Consistent marginals for the spin-(3/2, 1) Heisenberg chain with single-ion anisotropy

Each cell n ∈ ℤ has spins aₙ and bₙ of lengths 3/2 and 1 (ħ = 1), and

H = Σₙ [aₙ·bₙ + bₙ·aₙ₊₁ − 0.25 [(aᶻₙ)² + (bᶻₙ)²]].

Bound the ground-state energy per cell, e, by requiring a cluster's density matrix to look translation invariant.

Gaps and percentages come from the printed, rounded numbers, unless stated otherwise.

On the consecutive sites a₁, b₁, a₂, b₂ (written a₁…b₂), sharing each term equally among its copies gives

K = (1/2) (a₁·b₁ + a₂·b₂) + b₁·a₂ − (1/8) [(aᶻ₁)² + (aᶻ₂)² + (bᶻ₁)² + (bᶻ₂)²],

whose translates add up to H. The lowest sectors of K begin at −4.487 for total Sᶻ = 0 (28 states), −4.7305 for ±1 (25) and −4.186 for ±2 (18). So e ≥ −4.731 (bounds are verified and rounded outwards). Averaged over translations, the true state has the same reduced density matrix (marginal) on a₁b₁ and a₂b₂, and minimizing ⟨K⟩ under that condition raises the bound to −4.598. To see what matters, each row below requires one more operator to have the same mean on all its copies in the cluster. Each was picked for its gain and simplicity, from up to 13 tried at that step.

operator | copies' means in the previous optimal density matrix | e ≥ | part of the full gain so far | lost if only this row is dropped (from unrounded values)
aₙ·bₙ | −1.74, −2.17 | −4.661 | 53% | 10%
(bᶻₙ)² | 0.79, 0.92 | −4.625 | 80% | 0.3%
(aᶻₙ)² | 1.94, 1.79 | −4.613 | 89% | 18%
aᶻₙbᶻₙ | −1.031, −1.085 | −4.601 | 98% | 9%

The multipliers of these conditions add terms that cancel between translates. Rounded, they give the certificate

K′ = 0.7 a₁·b₁ + 0.3 a₂·b₂ + b₁·a₂ + 0.1 (aᶻ₁)² − 0.35 (aᶻ₂)² − 0.2 (bᶻ₁)² − 0.05 (bᶻ₂)² + 0.3 aᶻ₁bᶻ₁ − 0.3 aᶻ₂bᶻ₂.

The lowest sectors of K′ begin at −4.6052 for total Sᶻ = ±1, −4.549 for ±2 and −4.460 for ±3. So e ≥ −4.606. The last row's −4.601 uses the multipliers before rounding, and the full −4.598 uses all the conditions, in separate certificates.

Matrix-product states of bond dimension χ give e ≤ −4.457 (χ = 2), −4.506 (χ = 4) and −4.511 (χ = 8 to 32). The best product state found has −3.812, so the correlation energy is about 0.699. The table's three lower bounds impose no condition, equal means for the terms of H, and equal marginals. The gap from the third to −4.511 is given relative to the correlation energy.

best cluster tried of each length | states | no condition | terms of H | marginals | gap | time
a₁b₁a₂ | 48 | −4.688 | −4.688 | −4.688 | 25% | 0.06 s
a₁…b₂ | 144 | −4.731 | −4.613 | −4.598 | 12% | 0.1 s
a₁…a₃ | 576 | −4.610 | −4.541 | −4.530 | 2.7% | 0.7 s
a₁…b₃ | 1728 | −4.647 | −4.537 | −4.527 | 2.3% | 6 s

Hence −4.527 ≤ e ≤ −4.511. The lower bound comes from the marginals on a₁…b₃, by a separate certificate that is not printed. On a₁…b₃, operators outside H close 38% of the gap left at −4.537.

uncertified mean | optimum on 4 spins | on 6 | trial state
aₙ·bₙ | −1.971 | −1.929 | −1.915
bₙ·aₙ₊₁ | −1.986 | −1.929 | −1.915
(aᶻₙ)² | 1.769 | 1.851 | 1.891
(bᶻₙ)² | 0.793 | 0.822 | 0.836
aᶻₙbᶻₙ | −1.032 | −1.103 | −1.139

The optimum has entropy 1.09 bits on a₁…b₂ but 2.03 on a₁b₁, a drop that no translation-invariant state can have. On a₁…b₃ the drop is 1.1 bits.

With coefficient g on O = (aᶻₙ)² + (bᶻₙ)², equal marginals within a₁…a₃ and freshly optimized trial states with χ ≤ 16 give:

g | e ≥ | e ≤ | product state | gap | ⟨O⟩ at the optimum | in the trial state
−0.125 | −4.208 | −4.177 | −3.406 | 4.0% | 2.468 | 2.606
−0.25 | −4.530 | −4.511 | −3.812 | 2.7% | 2.662 | 2.727
−0.375 | −4.870 | −4.858 | −4.219 | 1.9% | 2.779 | 2.817
−0.5 | −5.2228 | −5.2147 | −4.6250 | 1.4% | 2.861 | 2.884
−0.75 | −5.9525 | −5.9484 | −5.4375 | 0.80% | 2.968 | 2.978